An electron and two charges in a hard spheroid

Let r₁ and r₂ be the distances from z = −1.5 and z = 1.5 on the axis. An electron is kept to r₁ + r₂ < 6, with ψ = 0 on the boundary and H = −½∇² + 1/r₁ − 3/r₂, in effective atomic units. Enclose E, the lowest level with L_z = 2, in the 3D continuum.

Bounds are rounded outwards (lower ones down, upper ones up), as are the least and greatest ratios before they are added. Gaps come from the printed numbers.

Removing the wall and the repulsion gives E ≥ −1/2.

With ξ, η = (r₁ ± r₂)/3 and ψ = (x + iy)² f(ξ)g(η), 2r₁r₂(H − ε)ψ/ψ = α(ξ) + β(η), where
  αf = (1 − ξ²)f″ − 6ξf′ − (4.5εξ² + 6ξ)f,
  βg = (η² − 1)g″ + 6ηg′ + (4.5εη² − 12η)g.
For positive f and g that vanish at the wall, min α + min β ≥ 0 proves E ≥ ε, and max α + max β ≤ 0 proves E ≤ ε, since (H − ε)ψ/ψ then has one sign (Barta). Put ξ = 1 + t in f and η = 1 − 2t in g, with derivatives in t from now on. When a quotient's numerator and denominator are expanded in t^j(1 − t)^(n − j), it is a weighted mean of the ratios of their coefficients.

At ε = 0.9:
  αf = −(2t + t²)f″ − (6 + 6t)f′ − (10.05 + 14.1t + 4.05t²)f, and a finite α needs f″(1) = −4f′(1),
  f = (1 − t)(34 − 43t + 19t² − 3t³) = 34 − 77t + 62t² − 22t³ + 3t⁴,
  α = (120.3 − 115.25t + 1.65t² + 44.4t³ − 34.65t⁴ + 12.15t⁵)/(34 − 43t + 19t² − 3t³),
  with ratios 120.3/34 ≈ 3.538, 486.25/127 ≈ 3.829, 743.65/187 ≈ 3.977, 560.85/136 ≈ 4.124, 199.6/49 ≈ 4.073, 28.6/7 ≈ 4.086.
  βg = −(t − t²)g″ − (3 − 6t)g′ − (7.95 − 7.8t − 16.2t²)g,
  g = 16 − 24t + 9t²,
  β = (−55.2 + 99.6t + 126.45t² − 318.6t³ + 145.8t⁴)/(16 − 24t + 9t²),
  with ratios −55.2/16 ≈ −3.450, −121.2/40 ≈ −3.030, 94.05/33 ≈ 2.850, 12.3/10 ≈ 1.230, −1.95/1 ≈ −1.950.
Since 3.53 − 3.45 > 0, E ≥ 0.9.

At ε = 1.4:
  αf = −(2t + t²)f″ − (6 + 6t)f′ − (12.3 + 18.6t + 6.3t²)f,
  f = (1 − t)(5 − 6t + 2t²) = 5 − 11t + 8t² − 2t³,
  α = (4.5 − 15.2t + 7.5t² + 0.6t³ − 12.6t⁴)/(5 − 6t + 2t²),
  with ratios 4.5/5 ≈ 0.900, 2.8/14 ≈ 0.200, −11.1/14 ≈ −0.793, −12/6 ≈ −2.000, −15.2/1 ≈ −15.200.
  βg = −(t − t²)g″ − (3 − 6t)g′ − (5.7 + 1.2t − 25.2t²)g,
  g = 30 − 44t − 12t² + 53t³ − 32t⁴ + 6t⁵,
  β = (−39 + 46.8t − 85.8t² + 643.5t³ − 1545.6t⁴ + 1639.8t⁵ − 813.6t⁶ + 151.2t⁷)/(30 − 44t − 12t² + 53t³ − 32t⁴ + 6t⁵),
  with ratios −39/30 ≈ −1.300, −226.2/166 ≈ −1.363, −624/354 ≈ −1.763, −448.5/383 ≈ −1.171, −258.6/230 ≈ −1.124, −111/78 ≈ −1.423, −18/14 ≈ −1.286, −2.7/1 ≈ −2.700.
Since 0.90 − 1.12 < 0, E ≤ 1.4.

Polynomials fitted to flatten α and β do better, and are checked exactly. Numerical solutions guide the fits and each ε. The ranges are taken at ε ≈ E, and gaps are relative to the rise 1.64 above the free level for charge 3. Degree 2 gave no enclosure.
degree | range of α | range of β | lower | upper | relative gap | seconds
3 | 0.96 | 0.93 | 0.98 | 1.28 | 0.18 | 0.2
4 | 0.23 | 0.21 | 1.116 | 1.177 | 0.037 | 0.2
6 | 0.0038 | 0.0059 | 1.1407 | 1.1420 | 7.9e-4 | 0.2
8 | 3.2e-5 | 7.6e-5 | 1.141336 | 1.141350 | 8.5e-6 | 0.2
11 | 7.5e-8 | 6.7e-8 | 1.141342665 | 1.141342684 | 1.2e-8 | 0.3
α and β approach the separation constants 1.655 and −1.655 (uncertified).

Scaling the wall and both foci together:
focus's z | lower | upper
1.05 | 3.21199 | 3.21200
1.35 | 1.59531 | 1.59532
1.5 | 1.14134 | 1.14135
2.1 | 0.23931 | 0.23932